A particle on a triangle with two leads

A particle hops with amplitude −1 along the bonds 1–2, 1–3, 2–3, and along semi-infinite chains: two at site 3. The graph's sites have energies ε, and the chains' sites 0. Is the bottom of the spectrum, E₀, a bound state below the band edge −2?
  (a) ε = (1, 1, 0)
  (b) ε = (1, 1, 2)
  (c) ε = (0, 0, 1)
  (d) ε = (0, 0, −1)

Bounds are rounded outwards (lower ones down, upper ones up). Percentages come from the rounded numbers as printed.

(a) No hopping is positive, so for any positive ψ, H minus the ratios Hψ/ψ is a sum of squares. The least ratio is therefore a lower bound, even if ψ is not normalizable. Let ψ change by a factor x with each step out along a chain, where the ratio is then −x − 1/x. With x = 7/11 and ψ = (11, 11, 24), Hψ on the graph is
  11 − 11 − 24 = −24, 11 − 11 − 24 = −24, −11 − 11 − 336/11 = −578/11
The least ratio is −289/132 there and −170/77 outside, so E₀ ≥ −170/77 ≥ −2.2078.

For an upper bound, take x = 2/3 and ψ = (3, 3, 7). A chain at site i has the amplitudes ψᵢx, ψᵢx², …, which add ψᵢ²x²/(1 − x²) to the squared norm and −2ψᵢ²x/(1 − x²) to the energy. Over the chains Σψᵢ² = 98, so ⟨H⟩ = [−2(9 + 21 + 21) + 9 + 9 − 98·(12/5)]/[67 + 98·(4/5)] = −1596/727 ≤ −2.1953. As that is below −2, the particle binds.

Hence −2.2078 ≤ E₀ ≤ −2.1953, a gap of 6.4% of the trial state's binding energy (2.1953 − 2 = 0.1953). Numerically (uncertified) E₀ ≈ −2.1974, so the lower bound has 83% of the slack.

(b) With x = 1 and ψ = (2, 2, 3), Hψ is
  2 − 2 − 3 = −3, 2 − 2 − 3 = −3, 6 − 2 − 2 − 6 = −4
The least ratio is −3/2 there and −2 outside, so E₀ ≥ −2. So nothing binds below the band. Long waves on a chain approach −2, so E₀ = −2.

(c) With x = 7/10 and ψ = (7, 7, 8), Hψ is
  −7 − 8 = −15, −7 − 8 = −15, 8 − 7 − 7 − 56/5 = −86/5
The least ratio is −43/20 there and −149/70 outside, so E₀ ≥ −2.15.

For an upper bound, take x = 2/3 and ψ = (6, 6, 7). Over the chains Σψᵢ² = 98, so ⟨H⟩ = [−2(36 + 42 + 42) + 49 − 98·(12/5)]/[121 + 98·(4/5)] = −2131/997 ≤ −2.1374. As that is below −2, the particle binds.

Hence −2.15 ≤ E₀ ≤ −2.1374, a gap of 9.2% of the trial state's binding energy (2.1374 − 2 = 0.1374). Numerically E₀ ≈ −2.1384, so the lower bound has 92% of the slack.

(d) With x = 5/12 and ψ = (9, 9, 17), Hψ is
  −9 − 17 = −26, −9 − 17 = −26, −17 − 9 − 9 − 85/6 = −295/6
The least ratio is −295/102 there and −169/60 outside, so E₀ ≥ −295/102 ≥ −2.8922.

For an upper bound, take x = 2/5 and ψ = (5, 5, 9). Over the chains Σψᵢ² = 162, so ⟨H⟩ = [−2(25 + 45 + 45) − 81 − 162·(20/21)]/[131 + 162·(4/21)] = −3257/1133 ≤ −2.8746. As that is below −2, the particle binds.

Hence −2.8922 ≤ E₀ ≤ −2.8746, a gap of 2.0% of the trial state's binding energy (2.8746 − 2 = 0.8746). Numerically E₀ ≈ −2.8757, so the lower bound has 94% of the slack.